Contact forces on a line: energy bounds for AAABBB with masses 1 : 3

Particles on a continuous line, at zero total momentum, have H = Σpᵢ²/2mᵢ − Σgᵢⱼ δ(xᵢ − xⱼ), with ħ = 1, masses m_A = 1 and m_B = 3, and couplings g_AA = 3, g_AB = 2 and g_BB = 0. Like particles are bosons. Bound the bottom E of the spectrum of AAABBB, and test its stability.

Bounds given as decimals are rounded outwards (lower ones down, upper ones up), and decimal values of ε down. Percentages come from the printed numbers.

Pairs. If the kinetic energy is shared out as Σaᵢⱼpᵢⱼ², with pᵢⱼ conjugate to xᵢ − xⱼ, each attractive pair contributes at least −g²/4a. With μ the reduced mass, the naive a = 1/(10μ) drops the pairs' overall motion, and Hall and Post's a = (mᵢ + mⱼ)/(2μΣm) does not. Their optimized version also mixes spectators' momenta into each pᵢⱼ (particles are numbered alphabetically). Percentages are gaps to the best upper bound, relative to its size.
The attractive pairs AA and AB get a = (1/5, 2/15) and E ≥ 3 × (−45/4) + 9 × (−15/2) = −405/4 (136%), or a = (1/6, 2/9) and E ≥ 3 × (−27/2) + 9 × (−9/2) = −81 (89%). With p₁₂ = (p₁ − p₂)/2 and p₁₄ = (p₁ − p₄)/2 − (27/628)(p₂ + p₃) − (7/314)(p₅ + p₆), the shares can be a = (0.3814, 0.2418), rounded down, and E ≥ −54.92 (28%).

Orderings. Cut space into the orderings of the particles, and split each contact's g into shares y and y′ for the two orderings that meet there. In one ordering, give the particles numbers u that step up by y from left to right. Completing the squares |∂ᵢΨ + 2mᵢuᵢΨ|², with Σmu shifted to 0, absorbs those shares and leaves the energy ε = −2[Σmu² − (Σmu)²/Σm], so E ≥ min ε. One choice is y = g/2. Another is Barta's, 2mᵢuᵢ = −∂ᵢ ln ψ for ψ = exp(−Σκᵢⱼ|xᵢ − xⱼ|) with κ = μg, and then ε is ψ's local energy. Mirror images are counted together.
Here κ = 3/2 (AA), 3/2 (AB) and 0 (BB).
ordering | ε for y = g/2 | 2mu from ψ | its ε
AAABBB | −297/8 | −15/2, −9/2, −3/2, 9/2, 9/2, 9/2 | −99/2
AABABB | −1187/24 | −15/2, −9/2, 3/2, 3/2, 9/2, 9/2 | −93/2
AABBAB | −923/24 | −15/2, −9/2, 3/2, 3/2, 9/2, 9/2 | −105/2
AABBBA | −371/24 | −15/2, −9/2, 3/2, 3/2, 3/2, 15/2 | −135/2
ABAABB | −1715/24 | −15/2, −3/2, −3/2, 3/2, 9/2, 9/2 | −75/2
ABABAB | −137/2 | −15/2, −3/2, −3/2, 3/2, 9/2, 9/2 | −87/2
ABABBA | −65/2 | −15/2, −3/2, −3/2, 3/2, 3/2, 15/2 | −117/2
ABBAAB | −371/6 | −15/2, −3/2, −3/2, 3/2, 9/2, 9/2 | −87/2
BAAABB | −897/8 | −9/2, −9/2, −3/2, 3/2, 9/2, 9/2 | −45/2
BAABAB | −635/6 | −9/2, −9/2, −3/2, 3/2, 9/2, 9/2 | −57/2
Halving is limited by BAAABB, where u = (0, 1, 5/2, 4, 5, 5) and E ≥ −2[693/4 − (75/2)²/12] = −897/8 (161%). Barta's choice is limited by AABBBA, and gives E ≥ −135/2 (57%).

Best shares. Maximizing min ε, with y + y′ ≥ g at each contact, is a convex problem, whose solution is rounded here. The last column compares its multipliers with the orderings' probabilities in the best one-term trial state, each rounded so that they add up to 1.
ordering | y | ε | probability
AAABBB | 1.5, 1.5, 1.29, 0, 0 | −44.03 | 0.097 / 0.093
AABABB | 1.5, 1.92, 0.71, 0.32, 0 | −44.11 | 0.102 / 0.101
AABBAB | 1.5, 1.95, 0, 1.68, −0.6 | −44.02 | 0.109 / 0.101
AABBBA | 1.5, 1.97, 0, 0, 2.6 | −44.02 | 0.129 / 0.099
ABAABB | 2.59, 0.08, 1.5, 0.34, 0 | −43.97 | 0.093 / 0.101
ABABAB | 2.6, 0.05, 0.94, 1.66, −0.62 | −44.20 | 0.102 / 0.101
ABABBA | 2.6, 0.03, 1, 0, 2.62 | −44.12 | 0.128 / 0.099
ABBAAB | 2.62, 0, 1.06, 1.5, −0.6 | −44.25 | 0.098 / 0.101
BAAABB | −0.59, 1.5, 1.5, 0.37, 0 | −43.92 | 0.067 / 0.102
BAABAB | −0.6, 1.5, 1, 1.63, −0.62 | −44.16 | 0.075 / 0.102
So E ≥ −44.25, and with six decimals in y, E ≥ −44.08 (2.6%, 0.1 s).

Upper bounds. The state exp(−Σ c × gap between neighbours) is continuous if each rate c depends only on the two groups that the gap separates, and an ordering then has weight Π1/c, as does its mirror image.
Barta's ψ has c = 15/2 (A|AABBB), 9/2 (B|AAABB), 12 (AA|ABBB), 9 (AB|AABB), 9 (BB|AAAB), 27/2 (AAA|BBB) and 21/2 (AAB|ABB), and the weighted mean of its ε gives E ≤ −39.94. Rates (6.8, 6.7, 11, 11, 11, 13, 12) give −42.47, and a sum of six such terms gives −42.96 (11 s).

Result. The same method bounds the fragments, whose energies are the break-up thresholds. For the whole cluster, −44.08 ≤ E ≤ −42.96. The thresholds obey E(AAABB) ≥ −30.84, E(AABBB) ≥ −20.05, E(AAAB) + E(BB) ≥ −19.00 and E(AABB) + E(AB) ≥ −14.64, and the rest are no lower than the last, so AAABBB is stable by at least 12.